Ground-state bootstrap of a triangle of double wells

On the whole of ℝ³, with ħ = 1, H = ½(p_x² + p_y² + p_z²) + V and
  V = −0.5(x² + y² + z²) + 0.25(x⁴ + y⁴ + z⁴) + 0.5y²z² + 0.25[(x − y)² + (x − z)²] − 0.25(x + y + z).
Bound the ground energy E₀ on both sides.

Bounds, including derived ones, are rounded outwards (lower ones down, upper ones up). Widths, growth factors and percentages come from the printed numbers, and keep two significant digits.

Expanded, V = 0.25x⁴ + 0.25y⁴ + 0.5y²z² + 0.25z⁴ − 0.5xy − 0.5xz − 0.25y² − 0.25z² − 0.25x − 0.25y − 0.25z. The ground state is invariant under (y, z) → (z, y). The partial derivatives of V are
  V_x = x³ − 0.5y − 0.5z − 0.25
  V_y = y³ + yz² − 0.5x − 0.5y − 0.25
  V_z = y²z + z³ − 0.5x − 0.5z − 0.25
Stationarity, ⟨[H, O]⟩ = 0, gives
  O = xp_x: ⟨p_x²⟩ = ⟨x⁴⟩ − 0.5⟨xy⟩ − 0.5⟨xz⟩ − 0.25⟨x⟩
  O = yp_y: ⟨p_y²⟩ = ⟨y⁴⟩ + ⟨y²z²⟩ − 0.5⟨xy⟩ − 0.5⟨y²⟩ − 0.25⟨y⟩
  O = p_x: ⟨x³⟩ − 0.5⟨y⟩ − 0.5⟨z⟩ − 0.25 = 0
  O = p_y: ⟨y³⟩ + ⟨yz²⟩ − 0.5⟨x⟩ − 0.5⟨y⟩ − 0.25 = 0
  O = xp_y − yp_x: −⟨x³y⟩ + ⟨xy³⟩ + ⟨xyz²⟩ − 0.5⟨x²⟩ − 0.5⟨xy⟩ + 0.5⟨y²⟩ + 0.5⟨yz⟩ − 0.25⟨x⟩ + 0.25⟨y⟩ = 0
So E₀ = ⟨ε⟩, with ε = 0.75x⁴ + 0.75y⁴ + 1.5y²z² + 0.75z⁴ − xy − xz − 0.5y² − 0.5z² − 0.375x − 0.375y − 0.375z.

Every state has ⟨O†O⟩ ≥ 0, and the ground state also has ⟨O†[H, O]⟩ ≥ 0, as O cannot lower its energy. For O = ∂_x + W, with a polynomial W, these are ⟨P⟩ ≥ 0 and ⟨N⟩ ≥ 0, where
  P = xV_x + W² − W_x, N = ½V_xx − 2WV_x + 0.5|∇W|², and likewise in the other variables.

From below:
  O = ∂_x − 0.4 + 0.8x − 0.3y − 0.3z + 0.3x² + 0.1y² + 0.1z²: P₁ = 1.09x⁴ + 0.06x²y² + 0.06x²z² + 0.01y⁴ + 0.02y²z² + 0.01z⁴ + 0.48x³ − 0.18x²y − 0.18x²z + 0.16xy² + 0.16xz² − 0.06y³ − 0.06y²z − 0.06yz² − 0.06z³ + 0.4x² − 0.98xy − 0.98xz + 0.01y² + 0.18yz + 0.01z² − 1.49x + 0.24y + 0.24z − 0.64
  O = ∂_y − 0.4 − 0.3x + 0.8y − 0.1z + 0.1x² + 0.2y² + 0.2z²: P₂ = 0.01x⁴ + 0.04x²y² + 0.04x²z² + 1.04y⁴ + 1.08y²z² + 0.04z⁴ − 0.06x³ + 0.16x²y − 0.02x²z − 0.12xy² − 0.12xz² + 0.32y³ − 0.04y²z + 0.32yz² − 0.04z³ + 0.01x² − 0.98xy + 0.06xz − 0.02y² − 0.16yz − 0.15z² + 0.24x − 1.29y + 0.08z − 0.64
  O = ∂_z − 0.4 − 0.3x − 0.1y + 0.8z + 0.1x² + 0.2y² + 0.2z²: P₃ = 0.01x⁴ + 0.04x²y² + 0.04x²z² + 0.04y⁴ + 1.08y²z² + 1.04z⁴ − 0.06x³ − 0.02x²y + 0.16x²z − 0.12xy² − 0.12xz² − 0.04y³ + 0.32y²z − 0.04yz² + 0.32z³ + 0.01x² + 0.06xy − 0.98xz − 0.15y² − 0.16yz − 0.02z² + 0.24x + 0.08y − 1.29z − 0.64
  ε − 0.5P₁ − 0.5P₂ − 0.5P₃ = 0.195x⁴ − 0.07x²y² − 0.07x²z² + 0.205y⁴ + 0.41y²z² + 0.205z⁴ − 0.18x³ + 0.02x²y + 0.02x²z + 0.04xy² + 0.04xz² − 0.11y³ − 0.11y²z − 0.11yz² − 0.11z³ − 0.21x² − 0.05xy − 0.05xz − 0.42y² + 0.07yz − 0.42z² + 0.13x + 0.11y + 0.11z + 0.96
This equals 0.53 + vᵀGv, where the positive pivots of G's Gaussian elimination show that it is a sum of squares:
  v = (y² + z², x², z, y, x, 1), G = [0.205, −0.035, −0.055, −0.055, 0.02, −0.228; −0.035, 0.195, 0.01, 0.01, −0.09, −0.136; −0.055, 0.01, 0.036, 0.035, −0.025, 0.055; −0.055, 0.01, 0.035, 0.036, −0.025, 0.055; 0.02, −0.09, −0.025, −0.025, 0.062, 0.065; −0.228, −0.136, 0.055, 0.055, 0.065, 0.43], pivots ≈ 0.21, 0.19, 0.021, 0.0020, 0.0023, 0.011
Hence E₀ ≥ 0.53.

From above:
  O = ∂_x + 1.6x: N₄ = −3.2x⁴ + 1.5x² + 1.6xy + 1.6xz + 0.8x + 1.28
  O = ∂_y + 1.6y + 0.1yz − 0.1z²: N₅ = −0.2y⁴z + 0.2y³z² − 0.2y²z³ + 0.2yz⁴ − 3.2y⁴ − 3.2y²z² + 0.1xyz − 0.1xz² + 0.1y²z − 0.1yz² + 1.6xy + 3.105y² + 0.03yz + 0.475z² + 0.8y + 0.16z + 1.03
  O = ∂_z + 1.6z − 0.1y² + 0.1yz: N₆ = 0.2y⁴z − 0.2y³z² + 0.2y²z³ − 0.2yz⁴ − 3.2y²z² − 3.2z⁴ − 0.1xy² + 0.1xyz − 0.1y²z + 0.1yz² + 1.6xz + 0.475y² + 0.03yz + 3.105z² + 0.16y + 0.8z + 1.03
  −ε − 0.31N₄ − 0.29N₅ − 0.29N₆ − 0.23V_x − 0.16V_y − 0.16V_z = 0.242x⁴ + 0.178y⁴ + 0.356y²z² + 0.178z⁴ − 0.23x³ + 0.029xy² − 0.058xyz + 0.029xz² − 0.16y³ − 0.16y²z − 0.16yz² − 0.16z³ − 0.465x² + 0.04xy + 0.04xz − 0.5382y² − 0.0174yz − 0.5382z² + 0.287x + 0.2916y + 0.2916z − 0.8567
This equals −1.8 + vᵀGv:
  v = (z², yz, y², x², z, y, x, 1), G = [0.178, 0, 0.161, 0, −0.08, −0.0606, 0.0145, −0.301; 0, 0.034, 0, 0, −0.0194, −0.0194, −0.029, −0.0337; 0.161, 0, 0.178, 0, −0.0606, −0.08, 0.0145, −0.301; 0, 0, 0, 0.242, 0, 0, −0.115, −0.285; −0.08, −0.0194, −0.0606, 0, 0.0638, 0.025, 0.02, 0.1458; −0.0606, −0.0194, −0.08, 0, 0.025, 0.0638, 0.02, 0.1458; 0.0145, −0.029, 0.0145, −0.115, 0.02, 0.02, 0.105, 0.1435; −0.301, −0.0337, −0.301, −0.285, 0.1458, 0.1458, 0.1435, 0.9433], pivots ≈ 0.18, 0.034, 0.032, 0.24, 0.013, 0.011, 0.0029, 0.039
Hence E₀ ≤ 1.8.

Give weight 1 to x, y and z and weight 2 to each momentum. Both conditions, for all O up to a total weight, and stationarity, for products of two such O, form a semidefinite program in the moments. Its least and greatest ⟨H⟩ bound E₀, and its duals are checked exactly. The width between the bounds is relative to the zero-point energy, E₀ − min V ≈ 2.04.

constraints | free moments | lower | upper | width | seconds
⟨V⟩ with position moments only | 21 | −1.1163 | none | — | 0.01
weight 2, without ⟨O†[H, O]⟩ ≥ 0 | 18 | 0.58 | none | — | 0.02
weight 2 (13 operators) | 27 | 0.58 | 1.54 | 0.47 | 0.03
weight 3 (32 operators) | 75 | 0.9116 | 0.971 | 0.029 | 0.3
weight 4 (71 operators) | 146 | 0.921383 | 0.9227 | 6.5×10⁻⁴ | 3
weight 5 (140 operators) | 294 | 0.92143643 | 0.9214382 | 8.7×10⁻⁷ | 49

Trial states give E₀ ≤ 0.968 (Hartree product) and E₀ ≤ 0.92143661 (24 oscillator states a variable). The bootstrap's upper bound passes the first at weight 4.

With constraints left out at weight 3, each bound's distance from the opposite end of the best interval, [0.92143643, 0.92143661], grows by the factor in brackets:

restriction | lower | upper
no O above weight 2 mixes variables | 0.888 (×3.4) | 1.06 (×2.8)
⟨O†O⟩ only without momenta | −0.15 (×110) | 1.46 (×11)
⟨O†[H, O]⟩ ≥ 0 only to weight 2, stationarity kept | 0.58 (×35) | 1.54 (×12)
no O of weight 3 acts on x | 0.81 (×11) | 1.24 (×6.4)
no O of weight 3 acts on y or z | 0.72 (×20) | 1.31 (×7.8)

The same constraints bound other means. The further columns are uncertified.

mean of | certified at weight 3 | a loose optimum at weight 2, without ⟨O†[H, O]⟩ ≥ 0 | Hartree product state
x | [0.430, 0.498] | 0.16 | 0.48
y | [0.345, 0.399] | 0.14 | 0.38
x² | [0.631, 0.690] | 0.82 | 0.63
y² | [0.562, 0.599] | 0.67 | 0.56
xy | [0.233, 0.282] | 0.29 | 0.18
yz | [0.119, 0.168] | 0.13 | 0.14
x⁴ | [0.97, 1.08] | 0.75 | 0.95
p_x² | [0.632, 0.679] | 0.42 | 0.65

The covariance of x and y is in [0.034, 0.134], so they are correlated. A Gaussian with variances 0.38, 0.4 and 0.4, centred at (0.45, 0.36, 0.36), gives E₀ ≤ 1.0128, above the best upper bound by 4.5% of the zero-point energy. The harmonic approximation min V + ½Σω, with min V ≈ −1.116 and ω ≈ 0.95, 1.64, 2.05, gives 1.204, which is provably too high.